Effective mass along ∇x from the ground state's density, in a hexagonal lattice with space group P6̄c2

In the infinite continuum, H = −∇² + (∇²√ρ)/√ρ has ground state √ρ, where

ρ = 1 + 0.35 C₁ − 0.15 C₂
C₁ = sin x − sin y − sin(x − y)
C₂ = [sin(2x − y) − sin(x − 2y) − sin(x + y)] sin z

The coordinates are the phases of the reciprocal basis vectors, in which ∇² = ∂x² + ∂x∂y + ∂y² + 0.25∂z². For small k along ∇x the lowest band is φ|k|². Bound φ = m/m*, which is also a mean-field condensate's superfluid fraction at this density.

Bounds and percentage ranges are rounded outwards (lower limits down, upper ones up). Percentages come from the printed numbers.

For periodic u, the state √ρ exp(iκ(x + u)) has energy κ²J, where J = ⟨ρ|∇(x + u)|²⟩ is a mean over the cell. The best u is exact to order κ², so φ = min J. Subdividing the cell proves 0.09 ≤ ρ ≤ 1.91, so φ ≥ 0.09. By Cauchy–Schwarz, any conserved current also gives a lower bound. A uniform one gives φ ≥ 1/⟨1/ρ⟩ ≥ 0.68. At fixed x, ρ averages to 1 + 0.35 sin x, so the best u(x) gives the harmonic mean of that, φ ≤ 0.94.

Any u has a residual r = ∇·ρ∇(x + u), and correcting it would lower J by exactly ⟨r (−∇·ρ∇)⁻¹ r⟩. Replacing ρ there by its extremes puts the minimum between J − R/0.09 and J − R/1.91, where R = ⟨r (−∇²)⁻¹ r⟩. These 20 waves are needed, with −∇²f = tf:

wave | t | mean square
f₁ = cos x | 1 | 1/2
f₂ = cos y + cos(x − y) | 1 | 1
f₃ = cos(2x − y) sin z − cos(x + y) sin z | 3.25 | 1/2
f₄ = sin x | 1 | 1/2
f₅ = sin y + sin(x − y) | 1 | 1
f₆ = sin y sin z − sin(x − y) sin z | 1.25 | 1/2
f₇ = sin(2x − y) + sin(x + y) | 3 | 1
f₈ = sin 2x | 4 | 1/2
f₉ = sin(2x − y) cos 2z + sin(x + y) cos 2z | 4 | 1/2
f₁₀ = sin 2y + sin(2x − 2y) | 4 | 1
f₁₁ = sin 2y sin z − sin(2x − 2y) sin z | 4.25 | 1/2
f₁₂ = sin(3x − y) sin z − sin(2x + y) sin z | 7.25 | 1/2
f₁₃ = sin(3x − 2y) sin z − sin(x + 2y) sin z | 7.25 | 1/2
f₁₄ = sin(2x − 3y) sin z + sin(x − 3y) sin z | 7.25 | 1/2
f₁₅ = sin 3x | 9 | 1/2
f₁₆ = sin 3y + sin(3x − 3y) | 9 | 1
f₁₇ = sin 3x cos 2z | 10 | 1/4
f₁₈ = sin 3y cos 2z + sin(3x − 3y) cos 2z | 10 | 1/2
f₁₉ = sin(4x − 2y) + sin(2x + 2y) | 12 | 1
f₂₀ = sin(4x − 2y) cos 2z + sin(2x + 2y) cos 2z | 13 | 1/2

∇x·∇C₁ = f₁ − 0.5 f₂ and ∇x·∇C₂ = 1.5 f₃. So u = 0 has r = 0.35 f₁ − 0.175 f₂ − 0.225 f₃ and R = 0.35²×(1/2)/1 + 0.175²×1/1 + 0.225²×(1/2)/3.25 ≈ 0.09966, giving −0.11 ≤ φ ≤ 0.95, which gains nothing from below. Next vary u in f₁, f₂ and f₃.

−∇·(C₁∇f₁) = (1/4) f₅ − (3/4) f₇ + f₈
−∇·(C₂∇f₁) = (1/4) f₆ + (1/2) f₁₁ + (5/4) f₁₂
−∇·(C₁∇f₂) = −(1/2) f₄ + (1/4) f₅ + (3/4) f₇ − f₁₀
−∇·(C₂∇f₂) = −(1/4) f₆ − (1/2) f₁₁ + (5/4) f₁₃ − (5/4) f₁₄
−∇·(C₁∇f₃) = (7/8) f₆ − (13/8) f₁₁ + (19/8) f₁₂ − (19/8) f₁₃
−∇·(C₂∇f₃) = (3/8) f₇ − (1/2) f₉ − (9/4) f₁₅ − (9/8) f₁₆ + (5/2) f₁₇ + (5/4) f₁₈ + (3/2) f₁₉ − (13/8) f₂₀

With coefficients c₁, c₂ and c₃, J = 1 − 0.35 c₁ + 0.35 c₂ + 0.225 c₃ + 0.5 c₁² + c₂² + 1.625 c₃². Near its minimum, u = 0.35 f₁ − 0.17 f₂ − 0.07 f₃ has J ≈ 0.900 and
r = −0.005 f₂ + 0.0025 f₃ − 0.02975 f₄ − 0.01575 f₅ + 0.0409375 f₆ + 0.1325625 f₇ − 0.1225 f₈ + 0.00525 f₉ − 0.0595 f₁₀ − 0.0008125 f₁₁ + 0.1238125 f₁₂ − 0.0900625 f₁₃ + 0.031875 f₁₄ + 0.023625 f₁₅ + 0.0118125 f₁₆ − 0.02625 f₁₇ − 0.013125 f₁₈ − 0.01575 f₁₉ + 0.0170625 f₂₀.
Then R ≈ 0.0118 (its largest parts being 50% from f₇, 16% from f₈ and 9.0% from f₁₂), so 0.76 ≤ φ ≤ 0.90. The best u has the symmetry of ∇x·∇ρ, and all such waves up to a cutoff give:

symmetrized waves in u | J ≤ | φ ≥ | φ ≤ | width/(1 − φ) | time
19 with t ≤ 3.25 | 0.893 | 0.820 | 0.889 | 59% | 1 ms
51 with t ≤ 7 | 0.887 | 0.857 | 0.885 | 24% | 2 ms
129 with t ≤ 13 | 0.8830 | 0.8780 | 0.8828 | 4.1% | 3 ms
296 with t ≤ 23 | 0.88236 | 0.88150 | 0.88232 | 0.70% | 8 ms
420 with t ≤ 29 | 0.88228 | 0.88186 | 0.88226 | 0.34% | 11 ms

So 1.13345 ≤ m*/m ≤ 1.13397. The table's percentages take 1 − φ as 0.11774. Second order in ρ − 1 gives 1 − 0.09966, which is provably too high, by 15% to 16% of 1 − φ. Along ∇z, φ lies in [0.998, 0.999], so that direction is lighter.

Changing the modulation gives:

ρ | second order | certified φ
1 + 0.175 C₁ − 0.075 C₂ | 0.975 | [0.974, 0.975]
1 − 0.15 C₂ | 0.992 | [0.992, 0.993]
1 + 0.35 C₁ | 0.908 | [0.893, 0.894]